A one-dimensional complex A₄B with contact forces

The real line holds four bosons A of mass 3 and charge −1 and one particle B of mass 4 and charge 6. H = Σpᵢ²/2mᵢ + Σgᵢⱼδ(xᵢ − xⱼ) over ten pairs (ħ = 1), with the charges' products g(AA) = 1 and g(AB) = −6. Is A₄B stable, and where is the bottom E of its spectrum?

Decimal bounds, including those on the margin of stability, are rounded outwards (lower ones down, upper ones up). Percentages come from the printed bounds.

A pair of reduced mass μ has the cusp exp(−κ|x|), with κ = −μg: κ(AA) = −1 × 3/2 = −3/2 and κ(AB) = 6 × 12/7 = 72/7. So AB is bound at −½ × 72/7 × 6 = −216/7.

Hall–Post: the internal kinetic energy is the sum of the pairs' relative ones with weights (mᵢ + mⱼ)/16, and each weight divides that pair's energy. Dropping the AA repulsion leaves E ≥ −4 × (216/7)/(7/16) = −13824/49 ≥ −282.1225.

Barta: E is at least the least Hψ/ψ of any positive ψ. The product ψ of the ten cusps cancels every δ, and decays in each gap at the rate a = Σκ of the pairs spanning it. With vᵢ = −∂ᵢ ln ψ/mᵢ, the three orderings up to reflection have
ordering | a | v | Hψ/ψ = −Σ½mv² | probability
AAAAB | 81/14, 102/7, 369/14, 288/7 | −27/14, −41/14, −55/14, −69/14, 72/7 | −2187/392 − 5043/392 − 9075/392 − 14283/392 − 10368/49 = −28383/98 | 153/2225
AAABA | 81/14, 102/7, 369/14, 81/14 | −27/14, −41/14, −55/14, 36/7, 27/14 | −2187/392 − 5043/392 − 9075/392 − 2592/49 − 2187/392 = −1401/14 | 1088/2225
AABAA | 81/14, 102/7, 102/7, 81/14 | −27/14, −41/14, 0, 41/14, 27/14 | −2187/392 − 5043/392 − 5043/392 − 2187/392 = −3615/98 | 984/2225
The least value, in AAAAB, proves E ≥ −28383/98 ≥ −289.6225. The probabilities go as 1/Πa, halved for AABAA with no separate mirror image, and averaging gives E ≤ −15159/178 ≤ −85.1629.

The v need not be a gradient. Squaring ∂ᵢ + mᵢvᵢ proves E ≥ −max Σ½mv² whenever the separation speeds of two neighbours, before and after their exchange, add up to at least −2g: −2 for AA and 12 for AB. The optimum rounds to this, with v reversed and negated in mirror images.
ordering | v | Σ½mv²
AAAAB | −0.56, −1.56, −2.56, −3.56, 6.2 | 109.8416
AAABA | −2.15, −3.15, −4.15, 3.1, 5.34 | 109.64465
AABAA | −3.75, −4.75, 0, 4.75, 3.75 | 109.875
In AAABA, for instance, AA has 2 × (−1) = −2, AB has 7.25 + 4.75 = 12 with AABAA and BA has 2.24 + 9.76 = 12 with AAAAB. Hence E ≥ −109.875.

For an upper bound, let the rate in a gap depend freely on the two groups that it separates: a = 9.7 for A–A₃B, 32.8 for B–A₄, 19.2 for A₂–A₂B and 27 for AB–A₃.
ordering | probability, rounded to sum to 1 | v | Σ½mv² | contacts Σga
AAAAB | 0.1479 | −97/30, −19/6, −2.6, −29/15, 8.2 | 181.0 | 9.7 + 19.2 + 27 − 196.8 = −140.9
AAABA | 0.5003 | −97/30, −19/6, −2.6, 4.325, 97/30 | 93.96 | 9.7 + 19.2 − 162 − 58.2 = −191.3
AABAA | 0.3518 | −97/30, −19/6, 0, 19/6, 97/30 | 61.45 | 9.7 − 115.2 − 115.2 + 9.7 = −211
The unrounded entries give E ≤ −95.3817, and sums of 3, 8 and 24 such functions, with identical particles told apart and then symmetrized, give −98.5949, −99.2819 and −99.7198 (4.8 s).

Against E ≤ −99.7198, relative gaps are 183% for Hall–Post, 190% for Barta and 10% for the unrounded v, whose bound is −109.7606 (10 ms). Dropping the AA repulsion lowers that to −138.240. Uncertified, the optimum's multipliers (and the trial state) give probability 0.454 (0.490) to AAABA, 0.253 (0.317) to AABAA and 0.293 (0.193) to AAAAB, while ⟨δ⟩ is 3.73 (4.65) for AA and 10.08 (9.46) for AB.

The same bound on the fragments gives thresholds of at least −86.3921 for A + A₃B, at least −60.0117 for A₂ + A₂B, −216/7 for AB + A₃ and 0 for B + A₄. So A₄B is stable, by at least 13.3277, or about 13% of |E|.